Order of two Bloch levels at X in a simple cubic lattice with space group Pm3̄n

A particle in the infinite continuum has H = −∇² + V, with

V = 0.3 C₁
C₁ = cos 2x cos y − cos 2x cos z + cyclic

Lengths are in units of a/2π and energies of (2πħ/a)²/2m, for a cube of side a. Reciprocal vectors G = (h, j, l) have integer entries, and |G|² = h² + j² + l².

At Bloch vector k = (1/2, 0, 0), sector A is even under (x, y, z) → (−x, y, z) and (x, y, −z), and odd under (x, −y, z). Sector B is even under (x, y, −z), and odd under (−x, y, z) and (x, −y, z). Bound their lowest levels, E_A and E_B, and Δ = E_B − E_A. “+ cyclic” adds the two images, under x → y → z → x, of all the terms before it in its sum.

Bounds are rounded outwards (lower ones down, upper ones up). Percentages, and bounds on Δ for this V, come from the printed numbers.

Term by term V ≥ −(0.3×6) = −1.8, and subdividing the cell proves V ≥ v = −1.21.

Sector A has symmetrized waves of kinetic energy 1.25, 2.25, 3.25, …, of which 23 are needed.

function | kinetic energy t | mean square
f₁ = cos(x/2) sin y | 1.25 | 1/4
f₂ = cos(x/2) sin y cos z | 2.25 | 1/8
f₃ = cos(3x/2) sin y | 3.25 | 1/4
f₄ = cos(3x/2) sin y cos z | 4.25 | 1/8
f₅ = cos(x/2) sin 2y cos z | 5.25 | 1/8
f₆ = cos(x/2) sin y cos 2z | 5.25 | 1/8
f₇ = cos(3x/2) sin 2y | 6.25 | 1/4
f₈ = cos(5x/2) sin y | 7.25 | 1/4
f₉ = cos(3x/2) sin 2y cos z | 7.25 | 1/8
f₁₀ = cos(3x/2) sin y cos 2z | 7.25 | 1/8
f₁₁ = cos(5x/2) sin y cos z | 8.25 | 1/8
f₁₂ = cos(x/2) sin 2y cos 2z | 8.25 | 1/8
f₁₃ = cos(x/2) sin 3y | 9.25 | 1/4
f₁₄ = cos(5x/2) sin 2y | 10.25 | 1/4
f₁₅ = cos(x/2) sin 3y cos z | 10.25 | 1/8
f₁₆ = cos(x/2) sin y cos 3z | 10.25 | 1/8
f₁₇ = cos(5x/2) sin 2y cos z | 11.25 | 1/8
f₁₈ = cos(5x/2) sin y cos 2z | 11.25 | 1/8
f₁₉ = cos(3x/2) sin 3y | 11.25 | 1/4
f₂₀ = cos(3x/2) sin 3y cos z | 12.25 | 1/8
f₂₁ = cos(3x/2) sin y cos 3z | 12.25 | 1/8
f₂₂ = cos(x/2) sin 3y cos 2z | 13.25 | 1/8
f₂₃ = cos(x/2) sin 2y cos 3z | 13.25 | 1/8

C₁f₁ = (1/4) f₁ − (1/2) f₂ + (1/4) f₃ − (1/2) f₄ + (1/2) f₆ + (1/4) f₇ + (1/2) f₁₀ − (1/2) f₁₁ − (1/2) f₁₂ − (1/4) f₁₃ + (1/4) f₁₄ + (1/2) f₁₅ − (1/4) f₁₉
Vf₁ = 0.075 f₁ − 0.15 f₂ + 0.075 f₃ − 0.15 f₄ + 0.15 f₆ + 0.075 f₇ + 0.15 f₁₀ − 0.15 f₁₁ − 0.15 f₁₂ − 0.075 f₁₃ + 0.075 f₁₄ + 0.15 f₁₅ − 0.075 f₁₉
C₁f₂ = −(1/4) f₁ + (1/2) f₂ − (1/4) f₃ + (1/2) f₄ − (1/4) f₅ − (1/4) f₆ − (1/4) f₈ + (1/4) f₉ − (1/4) f₁₀ + (1/4) f₁₃ − (1/4) f₁₅ + (1/4) f₁₆ + (1/4) f₁₇ − (1/4) f₁₈ − (1/4) f₂₀ + (1/4) f₂₁ + (1/4) f₂₂ − (1/4) f₂₃
Vf₂ = −0.075 f₁ + 0.15 f₂ − 0.075 f₃ + 0.15 f₄ − 0.075 f₅ − 0.075 f₆ − 0.075 f₈ + 0.075 f₉ − 0.075 f₁₀ + 0.075 f₁₃ − 0.075 f₁₅ + 0.075 f₁₆ + 0.075 f₁₇ − 0.075 f₁₈ − 0.075 f₂₀ + 0.075 f₂₁ + 0.075 f₂₂ − 0.075 f₂₃

So f₁ has energy θ = 1.25 + 0.075 = 1.325, and squared couplings (after normalization) w₂ = 0.15²/2 = 0.01125, w₃ = 0.075² = 0.005625, w₄ = 0.15²/2 = 0.01125, w₆ = 0.15²/2 = 0.01125, w₇ = 0.075² = 0.005625, w₁₀ = 0.15²/2 = 0.01125, w₁₁ = 0.15²/2 = 0.01125, w₁₂ = 0.15²/2 = 0.01125, w₁₃ = 0.075² = 0.005625, w₁₄ = 0.075² = 0.005625, w₁₅ = 0.15²/2 = 0.01125 and w₁₉ = 0.075² = 0.005625. Orthogonal to f₁ and f₂, H ≥ t + v ≥ 3.25 − 1.21 = 2.04. So E = 1.289 is a lower bound if the Schur complement of H − E on f₁ and f₂ is nonnegative. Each other function lowers that by at most the product of its couplings over t + v − E, which leaves 1/4 × [[a, b], [b, c]], with
a = 0.036 − 0.005625/0.751 − 0.01125/1.751 − 0.01125/2.751 − 0.005625/3.751 − 0.01125/4.751 − 0.0225/5.751 − 0.005625/6.751 − 0.016875/7.751 − 0.005625/8.751 ≥ 0.0065
c = 0.5555 − 0.005625/0.751 − 0.01125/1.751 − 0.005625/2.751 − 0.01125/4.751 − 0.005625/6.751 − 0.005625/7.751 − 0.005625/8.751 − 0.005625/9.751 − 0.005625/10.751 ≥ 0.5338
|b| = |−0.075 + 0.005625/0.751 + 0.01125/1.751 + 0.005625/2.751 + 0.005625/4.751 + 0.005625/6.751 + 0.005625/7.751| ≤ 0.0563
As a > 0 and ac ≥ b², E_A ≥ 1.289. From above, f₁ + u f₂ has energy (1.325 − 0.15 u + 1.2 u²)/(1 + 0.5 u²), and u = 0.14 gives E_A ≤ 1.315.

Sector B starts at t = 1.25, 2.25, 3.25, …, of which 23 are needed.

function | t | mean square
g₁ = sin(x/2) sin y | 1.25 | 1/4
g₂ = sin(x/2) sin y cos z | 2.25 | 1/8
g₃ = sin(3x/2) sin y | 3.25 | 1/4
g₄ = sin(3x/2) sin y cos z | 4.25 | 1/8
g₅ = sin(x/2) sin 2y cos z | 5.25 | 1/8
g₆ = sin(x/2) sin y cos 2z | 5.25 | 1/8
g₇ = sin(3x/2) sin 2y | 6.25 | 1/4
g₈ = sin(5x/2) sin y | 7.25 | 1/4
g₉ = sin(3x/2) sin 2y cos z | 7.25 | 1/8
g₁₀ = sin(3x/2) sin y cos 2z | 7.25 | 1/8
g₁₁ = sin(5x/2) sin y cos z | 8.25 | 1/8
g₁₂ = sin(x/2) sin 2y cos 2z | 8.25 | 1/8
g₁₃ = sin(x/2) sin 3y | 9.25 | 1/4
g₁₄ = sin(5x/2) sin 2y | 10.25 | 1/4
g₁₅ = sin(x/2) sin 3y cos z | 10.25 | 1/8
g₁₆ = sin(x/2) sin y cos 3z | 10.25 | 1/8
g₁₇ = sin(5x/2) sin 2y cos z | 11.25 | 1/8
g₁₈ = sin(5x/2) sin y cos 2z | 11.25 | 1/8
g₁₉ = sin(3x/2) sin 3y | 11.25 | 1/4
g₂₀ = sin(3x/2) sin 3y cos z | 12.25 | 1/8
g₂₁ = sin(3x/2) sin y cos 3z | 12.25 | 1/8
g₂₂ = sin(x/2) sin 3y cos 2z | 13.25 | 1/8
g₂₃ = sin(x/2) sin 2y cos 3z | 13.25 | 1/8

C₁g₁ = −(1/4) g₁ − (1/2) g₂ + (1/4) g₃ + (1/2) g₄ − (1/2) g₆ − (1/4) g₇ + (1/2) g₁₀ − (1/2) g₁₁ − (1/2) g₁₂ + (1/4) g₁₃ + (1/4) g₁₄ + (1/2) g₁₅ − (1/4) g₁₉
Vg₁ = −0.075 g₁ − 0.15 g₂ + 0.075 g₃ + 0.15 g₄ − 0.15 g₆ − 0.075 g₇ + 0.15 g₁₀ − 0.15 g₁₁ − 0.15 g₁₂ + 0.075 g₁₃ + 0.075 g₁₄ + 0.15 g₁₅ − 0.075 g₁₉
C₁g₂ = −(1/4) g₁ − (1/2) g₂ + (1/4) g₃ + (1/2) g₄ − (1/4) g₅ − (1/4) g₆ − (1/4) g₈ − (1/4) g₉ + (1/4) g₁₀ + (1/4) g₁₃ + (1/4) g₁₅ − (1/4) g₁₆ + (1/4) g₁₇ − (1/4) g₁₈ − (1/4) g₂₀ + (1/4) g₂₁ + (1/4) g₂₂ − (1/4) g₂₃
Vg₂ = −0.075 g₁ − 0.15 g₂ + 0.075 g₃ + 0.15 g₄ − 0.075 g₅ − 0.075 g₆ − 0.075 g₈ − 0.075 g₉ + 0.075 g₁₀ + 0.075 g₁₃ + 0.075 g₁₅ − 0.075 g₁₆ + 0.075 g₁₇ − 0.075 g₁₈ − 0.075 g₂₀ + 0.075 g₂₁ + 0.075 g₂₂ − 0.075 g₂₃

Here θ = 1.25 − 0.075 = 1.175, and w₂ = 0.15²/2 = 0.01125, w₃ = 0.075² = 0.005625, w₄ = 0.15²/2 = 0.01125, w₆ = 0.15²/2 = 0.01125, w₇ = 0.075² = 0.005625, w₁₀ = 0.15²/2 = 0.01125, w₁₁ = 0.15²/2 = 0.01125, w₁₂ = 0.15²/2 = 0.01125, w₁₃ = 0.075² = 0.005625, w₁₄ = 0.075² = 0.005625, w₁₅ = 0.15²/2 = 0.01125 and w₁₉ = 0.075² = 0.005625. Keeping g₁ and g₂, with E = 1.129 below 3.25 − 1.21:
a = 0.046 − 0.005625/0.911 − 0.01125/1.911 − 0.01125/2.911 − 0.005625/3.911 − 0.01125/4.911 − 0.0225/5.911 − 0.005625/6.911 − 0.016875/7.911 − 0.005625/8.911 ≥ 0.0189
c = 0.4855 − 0.005625/0.911 − 0.01125/1.911 − 0.005625/2.911 − 0.01125/4.911 − 0.005625/6.911 − 0.005625/7.911 − 0.005625/8.911 − 0.005625/9.911 − 0.005625/10.911 ≥ 0.4659
|b| = |−0.075 − 0.005625/0.911 − 0.01125/1.911 − 0.005625/2.911 − 0.005625/4.911 − 0.005625/6.911 − 0.005625/7.911| ≤ 0.0917
As a > 0 and ac ≥ b², E_B ≥ 1.129. From above, g₁ + u g₂ has energy (1.175 − 0.15 u + 1.05 u²)/(1 + 0.5 u²), and u = 0.16 gives E_B ≤ 1.163.

So far −0.186 ≤ Δ ≤ −0.126, which already puts B lower. Now let P project on a sector's n functions of least kinetic energy, listed above or not. Ritz's upper bound ignores the rest. Schur's lower bound keeps the couplings to them, but lowers V to −1.21 among them. Aronszajn's lowers W = V + 1.21 ≥ 0 to WP(PWP)⁻¹PW, and also bounds the second level, which Temple's inequality needs.

sector | n | Ritz (upper) | Schur | Aronszajn | Temple | (upper − best lower)/splitting | time
A | 1 | 1.33 | 1.00 | 1.01 | −11.73 | 201% | 6 ms
A | 3 | 1.313 | 1.293 | 1.294 | 1.235 | 12% | 4 ms
A | 7 | 1.308 | 1.297 | 1.297 | 1.251 | 6.9% | 5 ms
A | 18 | 1.29962 | 1.29895 | 1.29896 | 1.29410 | 0.41% | 6 ms
A | 41 | 1.2990417 | 1.2990347 | 1.2990348 | 1.2989234 | 0.0043% | 12 ms
A | 93 | 1.29903520 | 1.29903518 | 1.29903518 | 1.29903503 | 1.3×10⁻⁵% | 30 ms
B | 1 | 1.18 | 0.97 | 0.98 | −1.64 | 126% | 4 ms
B | 3 | 1.160 | 1.133 | 1.134 | 1.044 | 16% | 6 ms
B | 7 | 1.151 | 1.137 | 1.137 | 1.064 | 8.8% | 5 ms
B | 18 | 1.14052 | 1.13962 | 1.13963 | 1.13178 | 0.56% | 7 ms
B | 41 | 1.1397352 | 1.1397266 | 1.1397267 | 1.1395640 | 0.0053% | 12 ms
B | 93 | 1.13972717 | 1.13972716 | 1.13972716 | 1.13972686 | 6.3×10⁻⁶% | 29 ms

Hence −0.15930804 ≤ Δ ≤ −0.15930801, and B is lower. Among all the levels at this k (uncertified), E_A is shared by bands 9 and 10 and E_B is shared by bands 5 and 6.

First-order perturbation theory gives Δ = −0.15. Second order gives 1.325 − 0.01125/1 − 0.005625/2 − 0.01125/3 − 0.01125/4 − 0.005625/5 − 0.01125/6 − 0.0225/7 − 0.005625/8 − 0.016875/9 − 0.005625/10 ≈ 1.2950 for A, which is provably too low, by about 2.5% of |Δ|. For B it gives 1.175 − 0.01125/1 − 0.005625/2 − 0.01125/3 − 0.01125/4 − 0.005625/5 − 0.01125/6 − 0.0225/7 − 0.005625/8 − 0.016875/9 − 0.005625/10 ≈ 1.1450, which is provably too high, by about 3.3% of |Δ|.

With λV in place of V, second order predicts Δ ≈ −0.15 λ.

λ | predicted | certified Δ
−1 | 0.150 | [0.159, 0.160]
0.25 | −0.0375 | [−0.0377, −0.0376]
0.5 | −0.0750 | [−0.0762, −0.0761]
1 | −0.150 | [−0.160, −0.159]
2 | −0.300 | [−0.373, −0.372]
4 | −0.600 | [−1.06, −1.05]